Testing a trial state with one node for a well with exponential walls

(a) A particle on the line has H = −d²/dx² + V with V = (1/4)e^(−2x) − 2e^x + 4e^(2x) (ħ²/2m = 1). E₀ < E₁ < … are its levels. Put y = e^(−x) > 0, so that y′ = −y and V = y²/4 − 2/y + 4/y². The state ψ = (y − 2)φ with φ = y⁴ e^(−2y) has as many nodes as the eigenfunction of E₁, and mean energy C. Prove or refute the claim E₁ ≤ C.
(b) As in (a), with V = (1/4)e^(−2x) − 4e^x + 4e^(2x) (which becomes y²/4 − 4/y + 4/y²), ψ = (y − 5/3)φ and φ = y³ e^(−2y).

Bounds are rounded outwards (lower ones down, upper ones up), and C is rounded towards E₁. Gaps and percentages come from the rounded numbers as printed.

(a) The variational principle covers the trial state only if it is orthogonal to the exact lowest state. Here ψ′/φ = 2y² − 9y + 8. Averaging over the normalized φ², ⟨yⁿ⁺¹⟩/⟨yⁿ⟩ = (n + 8)/4, so ⟨1/y²⟩ = 8/21, ⟨1/y⟩ = 4/7, ⟨y⟩ = 2, ⟨y²⟩ = 9/2, ⟨y³⟩ = 45/4 and ⟨y⁴⟩ = 495/16. Then
  norm = ⟨y² − 4y + 4⟩ = 9/2 − 8 + 4 = 1/2
  kinetic = ⟨4y⁴ − 36y³ + 113y² − 144y + 64⟩ = 495/4 − 405 + 1017/2 − 288 + 64 = 13/4
  potential = ⟨y⁴/4 − y³ + y² − 2y + 12 − 24/y + 16/y²⟩ = 495/64 − 45/4 + 9/2 − 4 + 12 − 96/7 + 128/21 = 1835/1344
so C = (13/4 + 1835/1344)/(1/2) = 6203/672 > 9.23.

Let ξ = P exp(−∫W dx) have one node. States that vanish at ξ's node form a subspace of codimension one, on which Barta's argument works on each side, so E₁ ≥ inf U with U = Hξ/ξ = V + W′ − W² + (2WP′ − P″)/P. W is chosen to cancel the pole, and primes mean d/dx. Take P = y − 2 and W = −y/2 − 1/2 + 2/y. Then
  2WP′ − P″ = y² − 4 = (y + 2)(y − 2)
  V + W′ − W² = 7/4 + 2/y
  U = y + 15/4 + 2/y
  y(U − 13/2) = y² − 11y/4 + 2 = (y − 11/8)² + 7/64 ≥ 0
so E₁ ≥ 13/2 = 6.5.

A second Ritz value is always an upper bound. Take φ = y³ e^(−3y/2) and the orthogonal χ = (y − 2)φ. Matrix elements are taken as (g, Hh) = ∫(g′h′ + Vgh). Averaging over the normalized φ², ⟨yⁿ⁺¹⟩/⟨yⁿ⟩ = (n + 6)/3, so ⟨1/y²⟩ = 9/20, ⟨1/y⟩ = 3/5, ⟨y⟩ = 2, ⟨y²⟩ = 14/3, ⟨y³⟩ = 112/9 and ⟨y⁴⟩ = 112/3. Then
  (φ, Hφ) = ⟨5y²/2 − 9y + 9 − 2/y + 4/y²⟩ = 35/3 − 18 + 9 − 6/5 + 9/5 = 49/15
  (φ, Hχ) = ⟨5y³/2 − 31y²/2 + 30y − 20 + 8/y − 8/y²⟩ = 280/9 − 217/3 + 60 − 20 + 24/5 − 18/5 = −1/45
  (χ, Hχ) = ⟨5y⁴/2 − 22y³ + 68y² − 86y + 48 − 24/y + 16/y²⟩ = 280/3 − 2464/9 + 952/3 − 172 + 48 − 72/5 + 36/5 = 256/45
  ‖χ‖² = ⟨y² − 4y + 4⟩ = 14/3 − 8 + 4 = 2/3
The Ritz values solve (E − 49/15)(E − 128/15) = 1/1350, so E₀ ≤ 59/10 − √((79/30)² + 1/1350) = 59/10 − √2247/18 < 3.27 and E₁ ≤ 59/10 + √((79/30)² + 1/1350) = 59/10 + √2247/18 < 8.54. That is less than C, so the claim is true here.

So 6.50 ≤ E₁ ≤ 8.54, a gap of 44% of the spacing E₁ − E₀ (4.66). Numerically (uncertified) E₁ ≈ 7.715. On the same scale the lower bound misses it by 26%, and the upper by 18%.

(b) Here ψ′/φ = 2y² − 22y/3 + 5. Averaging over the normalized φ², ⟨yⁿ⁺¹⟩/⟨yⁿ⟩ = (n + 6)/4, so ⟨1/y²⟩ = 4/5, ⟨1/y⟩ = 4/5, ⟨y⟩ = 3/2, ⟨y²⟩ = 21/8, ⟨y³⟩ = 21/4 and ⟨y⁴⟩ = 189/16. Then
  norm = ⟨y² − 10y/3 + 25/9⟩ = 21/8 − 5 + 25/9 = 29/72
  kinetic = ⟨4y⁴ − 88y³/3 + 664y²/9 − 220y/3 + 25⟩ = 189/4 − 154 + 581/3 − 110 + 25 = 23/12
  potential = ⟨y⁴/4 − 5y³/6 + 25y²/36 − 4y + 52/3 − 220/(9y) + 100/(9y²)⟩ = 189/64 − 35/8 + 175/96 − 6 + 52/3 − 176/9 + 80/9 = 205/192
so C = (23/12 + 205/192)/(29/72) = 1719/232 > 7.409.

Take P = y − 5/3 and W = −y/2 − 5/6 + 35/(18y). Then
  2WP′ − P″ = y² + 2y/3 − 35/9 = (y + 7/3)(y − 5/3)
  V + W′ − W² = −y/3 + 5/4 + 32/(27y) + 71/(324y²)
  U = 2y/3 + 43/12 + 32/(27y) + 71/(324y²)
  y²(U − 82/15) = 2y³/3 − 113y²/60 + 32y/27 + 71/324 = (2/3)y(y − 3/2)² + (7/60)(y − 85/63)² + 23/3402 ≥ 0
so E₁ ≥ 82/15 > 5.466.

Take φ = y^(5/2) e^(−3y/2) and the orthogonal χ = (y − 5/3)φ. Averaging over the normalized φ², ⟨yⁿ⁺¹⟩/⟨yⁿ⟩ = (n + 5)/3, so ⟨1/y²⟩ = 3/4, ⟨1/y⟩ = 3/4, ⟨y⟩ = 5/3, ⟨y²⟩ = 10/3, ⟨y³⟩ = 70/9 and ⟨y⁴⟩ = 560/27. Then
  (φ, Hφ) = ⟨5y²/2 − 15y/2 + 25/4 − 4/y + 4/y²⟩ = 25/3 − 25/2 + 25/4 − 3 + 3 = 25/12
  (φ, Hχ) = ⟨5y³/2 − 79y²/6 + 85y/4 − 173/12 + 32/(3y) − 20/(3y²)⟩ = 175/9 − 395/9 + 425/12 − 173/12 + 8 − 5 = −4/9
  (χ, Hχ) = ⟨5y⁴/2 − 113y³/6 + 1771y²/36 − 54y + 1249/36 − 220/(9y) + 100/(9y²)⟩ = 1400/27 − 3955/27 + 8855/54 − 90 + 1249/36 − 55/3 + 25/3 = 437/108
  ‖χ‖² = ⟨y² − 10y/3 + 25/9⟩ = 10/3 − 50/9 + 25/9 = 5/9
The Ritz values solve (E − 25/12)(E − 437/60) = 16/45, so E₀ ≤ 281/60 − √((13/5)² + 16/45) < 2.016 and E₁ ≤ 281/60 + √((13/5)² + 16/45) < 7.351. That is less than C, so the claim is true here.

So 5.466 ≤ E₁ ≤ 7.351, a gap of 42% of the spacing E₁ − E₀ (4.51). Numerically (uncertified) E₁ ≈ 6.2587. On the same scale the lower bound misses it by 18%, and the upper by 24%.